Density-matrix conditions for a pentagonal bipyramid in the Hubbard model

The seven sites have one orbital each, and the 15 bonds are 1–2–3–4–5–6, 1–5, 1–6, 1–7, 2–6, 2–7, 3–6, 3–7, 4–6, 4–7 and 5–7. The Hamiltonian is H = −t Σ hᵢⱼ + U Σ nᵢ↑nᵢ↓, where hᵢⱼ = Σσ (c†ᵢσ cⱼσ + h.c.) hops along a bond. Here t = 1 and U = 8, so energies are in units of t.

We bound E₀, the lowest energy of this finite lattice model with five electrons and any spin, by minimizing ⟨H⟩ under conditions that every two-electron density matrix obeys. The dual solutions are verified in interval arithmetic.

Bounds are rounded outwards (lower ones down, upper ones up). Gaps, gains and their percentages come from the printed numbers.

The one-electron levels are −4.317, −0.618 (twice), 0, 1.618 (twice) and 2.317, so five free electrons leave an open shell, with three in the two orbitals at −0.618. The best determinant found gives E₀ ≤ −6.368 and a Lanczos vector of spin 1/2 over 735 determinants gives E₀ ≤ −7.313, a correlation energy of 0.945.

Averaged over spin rotations and the 20 permutations of the sites that preserve H, the one- and two-electron density matrices have 73 distinct entries, which fix ⟨H⟩ and are tied by ⟨Σnᵢ⟩ = 5 and ⟨c†c(Σnᵢ − 5)⟩ = 0. Condition D asks for ⟨A†A⟩ ≥ 0 for every combination A of products cc, which gives blocks of 28 singlet and 21 triplet pairs. Alone, it lets all 10 electron pairs take the ground state of two electrons with the one-body terms divided by 4. That energy is at least −1.8843 for a singlet and −1.2337 for a triplet, so E₀ ≥ 10×(−1.8843) = −18.8430. This puts 4.53 electrons in one orbital.

Q does the same for c†c†, and G for c†c less a constant, with 49 charge and 49 spin operators. T1 and T2 ask for ⟨A†A + AA†⟩ ≥ 0 with A made of ccc or of c†cc, in which three-electron terms cancel; T2 has 343 spin-½ and 147 spin-3/2 operators. Symmetry splits the blocks further.

conditions | largest block | seconds | E₀ ≥ | gap/correlation energy
DQ | 14 | 0.04 | −8.905 | 168%
DG | 21 | 0.07 | −7.983 | 71%
DQG | 21 | 0.1 | −7.950 | 67%
DQG + T1 | 40 | 0.2 | −7.862 | 58%
DQG + T2 terms within a bond | 37 | 0.1 | −7.950 | 67%
DQG + T2 terms on any two sites | 55 | 0.2 | −7.923 | 65%
DQG + T1 + T2 | 124 | 1.1 | −7.600 | 30%
DQG at Sᶻ = ½, without the spin average | 41 | 0.3 | −7.836 | 55%

The optima found violate the missing conditions by these lowest eigenvalues, for A with a unit vector of coefficients over distinct products of spin orbitals.

optimum | Q (singlet, triplet) | G (charge, spin) | T1 (spin ½, 3/2) | T2 (spin ½, 3/2)
D | −1.3, −1.3 | −0.76, −6.8 | −1.4, −1.4 | −6.8, −6.8
DQ | imposed | −0.15, −0.14 | −0.085, −0.042 | −0.22, −0.22
DG | −0.078, ≥ 0 | imposed | −0.090, −0.0021 | −0.13, −0.031
DQG | imposed | imposed | −0.047, −0.00024 | −0.059, −0.032
DQG + T1 | imposed | imposed | imposed | −0.039, −0.030

A most violated T2 operator at the DQG optimum has 3%, 53% and 44% of its weight on one, two and three sites. Of the 0.350 that T1 and T2 gain together, T1 alone brings 25% and T2 within bonds 0%. Taking one block out of DQG lowers its unrounded bound by 2.166 for D's singlets, 0.521 for G's spin block, 0.158 for G's charge block, 0.043 for D's triplets and 0.032 for Q's singlets, and by under 0.001 for Q's triplets. Some of the uncertified optimal moments compare with the symmetry-averaged trial state's as follows.

moment | DQ | DQG | all five | trial state
⟨n₁⟩ | 0.727 | 0.723 | 0.710 | 0.669
⟨n₆⟩ | 0.684 | 0.691 | 0.724 | 0.827
⟨n₁↑n₁↓⟩ | 0.005 | 0.014 | 0.017 | 0.020
⟨n₆↑n₆↓⟩ | 0.004 | 0.013 | 0.020 | 0.032
⟨h₁₂⟩ | 0.715 | 0.675 | 0.671 | 0.720
⟨h₁₆⟩ | 0.561 | 0.533 | 0.525 | 0.502
⟨S₁·S₂⟩ | −0.134 | −0.087 | −0.077 | −0.024
⟨S₁·S₆⟩ | −0.145 | −0.125 | −0.138 | −0.175
natural occupation 2 | 1.114 | 1.097 | 1.043 | 1.000
natural occupation 3 | 1.114 | 1.097 | 1.043 | 0.990
natural occupation 4 | 0.607 | 0.651 | 0.736 | 0.990

As U varies, the first three rungs give these lower bounds.

U | best determinant | trial spin | E₀ ≤ | DQ | DG | DQG | last gap/correlation energy
−4 | −14.623 | 1/2 | −15.300 | −42.151 | −16.469 | −16.453 | 170%
1 | −9.567 | 1/2 | −9.627 | −9.805 | −9.736 | −9.675 | 80%
2 | −8.769 | 1/2 | −8.918 | −9.428 | −9.144 | −9.096 | 119%
4 | −7.809 | 1/2 | −8.196 | −9.127 | −8.533 | −8.520 | 84%
8 | −6.368 | 1/2 | −7.313 | −8.905 | −7.983 | −7.950 | 67%
16 | −4.959 | 1/2 | −6.472 | −8.745 | −7.569 | −7.511 | 69%